Temple's bound for an electron and 3 charges in a line

Centres 1–3, of charges −0.1, 1, −0.1, are fixed on the z axis at −2, 0 and 2. An electron in ℝ³, at distances r₁, r₂, r₃ from them, has H = −½Δ + 0.1/r₁ − 1/r₂ + 0.1/r₃ in atomic units. We enclose its ground energy E from a trial function's mean ⟨H⟩ and variance σ².

Bounds are rounded outwards (lower ones down, upper ones up), and gaps come from the printed numbers. Each basis's ⟨H⟩ and Eckart's numerator are rounded up, and ρ and Eckart's denominator down.

The point group D∞h makes the sites within {1,3} equivalent. The distances, which the sums use unrounded, are
site | to 1 | to 2 | to 3 | others' charge/distance, summed | ⟨H⟩ in its 1s orbital
1 | 0 | 2 | 4 | 0.475 | –
2 | 2 | 0 | 2 | −0.100 | −0.405

The ground state has no node, so the group leaves it unchanged, and all trial functions below are invariant too. If ρ is at most the next level of that symmetry, then ⟨(H−E)(H−ρ)⟩ ≥ 0, so E ≥ ⟨H⟩ − σ²/(ρ − ⟨H⟩) once ⟨H⟩ < ρ. Birman–Schwinger with N Sturmian shells on each of the 3 sites and a bounded tail certifies these floors under the first three such levels:
N | lowest | second | third | time
2 | −0.426 | −0.0987 | −0.0556 | 10 ms
4 | −0.412 | −0.0905 | −0.0398 | 10 ms
6 | −0.409 | −0.0892 | −0.0386 | 10 ms
8 | −0.408 | −0.0887 | −0.0383 | 20 ms
12 | −0.407 | −0.0884 | −0.0381 | 30 ms
20 | −0.4064 | −0.08816 | −0.03791 | 0.2 s
So take ρ = −0.0882.

As a first trial function u, add up
3e^(−0.08r₂²) + 10e^(−0.4r₂²) + 9e^(−2.5r₂²).
With T = −½Δ and V = T − H, normalized u has ⟨T⟩ = 0.396, ⟨V⟩ = 0.793, ‖Tu‖² = 0.648, 2⟨Tu,Vu⟩ = 1.662 and ⟨V²⟩ = 1.370. So ⟨H⟩ is in [−0.398, −0.397] and σ² = ‖Hu‖² − ⟨H⟩² ≈ 0.648 − 1.662 + 1.370 − 0.158, from unrounded integrals, is at most 0.199, which gives E ≥ −0.398 − 0.199/0.3088 ≥ −1.05.

Now give each site Gaussians with exponents 0.02×2.5ʲ, j = 0–31 for s, 1–10 for p, 1–6 for d and 2–4 for f, and keep their combinations of that symmetry; the interval integrals take 1.0 s. Temple uses the Ritz vector, and Lehmann's bound is Temple's maximized over the basis, which grows in j or in angular momentum, whichever gives the smaller σ². The split is the percentage of σ² within 0.12 of a site, from 0.12 to 1.2, and beyond 1.2 (uncertified).
basis | size | ⟨H⟩ | σ² ≤ | split | Temple | Lehmann | its gap/(−E)
s, j≤3 | 8 | −0.3560 | 0.231 | 36/56/8 | −1.219 | −0.419 | 16%
s, j≤6 | 14 | −0.4045 | 0.188 | 86/14/<1 | −0.999 | −0.417 | 3.1%
s, j≤10 | 22 | −0.40619 | 0.0384 | 99/1/<1 | −0.5270 | −0.4158 | 2.4%
s, j≤15 | 32 | −0.40620 | 0.00412 | 97/2/1 | −0.4192 | −0.4119 | 1.4%
s, j≤20 | 42 | −0.40620 | 0.000522 | 80/16/4 | −0.4079 | −0.4076 | 0.34%
s, j≤25 | 52 | −0.406202 | 0.000153 | 30/55/15 | −0.40669 | −0.40663 | 0.11%
sp, j≤25 | 62 | −0.406231 | 6.00×10⁻⁵ | 71/20/9 | −0.40642 | −0.40641 | 0.044%
sp, j≤31 | 74 | −0.4062310 | 2.17×10⁻⁵ | 19/56/25 | −0.406300 | −0.406290 | 0.015%
spd, j≤31 | 86 | −0.4062337 | 4.42×10⁻⁶ | 63/13/24 | −0.406248 | −0.406248 | 0.0035%
spdf, j≤31 | 89 | −0.4062337 | 4.29×10⁻⁶ | 65/12/23 | −0.406248 | −0.406247 | 0.0033%
In the last row Temple's bound is 4.29×10⁻⁶/0.318 ≈ 1.3×10⁻⁵ under ⟨H⟩, and beats the Sturmian floor −0.4064.

Raising the top exponent from 191 to 18626 divides σ² by 9.3 and lifts Temple's bound by 0.11, while the unrounded ⟨H⟩ moves by 8×10⁻⁶. A missing cusp costs variance in proportion to (charge × ψ)² at the site. The best ψ has |ψ| = 0.068 at {1,3} and |ψ| = 0.55 at {2}, which, counting every site, predicts shares of <1% and 100%; within 0.12 of the sites, the row s, j≤10 has <1% and 100%. In the row s, j≤3, Lehmann's vector cuts Temple's error, measured from −0.4062337, 64-fold although only 10% of it is the wanted state; 89% is the last row's second Ritz state, at −0.0877.

Leaving out some of the 89 functions moves the two unrounded bounds as follows:
left out | ⟨H⟩ rises by | Lehmann falls by
j>10 | 7.6×10⁻⁶ | 0.0062
exponents up to 0.05 | 6.1×10⁻⁵ | 3.0×10⁻⁵
p | 1.4×10⁻⁶ | 4.0×10⁻⁵
d | 2.5×10⁻⁶ | 4.0×10⁻⁵
f | 1.9×10⁻⁸ | 4.9×10⁻⁷
those on {1,3} | 5.0×10⁻⁵ | 0.0011
those on {2} | 0.039 | 0.011

With ρ = −0.0987 from N = 2, Temple's last gap would be 1.4×10⁻⁵ in place of 1.3×10⁻⁵. Lehmann's method with two levels under ρ = −0.038 gives E ≥ −0.406245. Its floor for the second level of this symmetry is no better than the Sturmian one, which, with the second Ritz value, puts that level in [−0.08816, −0.08771], which is [0.31807, 0.31854] above E. By Eckart's inequality, at most (⟨H⟩ − E)/(ρ − E) ≤ 1.2×10⁻⁵/0.318 ≤ 3.8×10⁻⁵ of the last Ritz vector's squared norm lies outside the true state. Altogether −0.406245 ≤ E ≤ −0.4062337.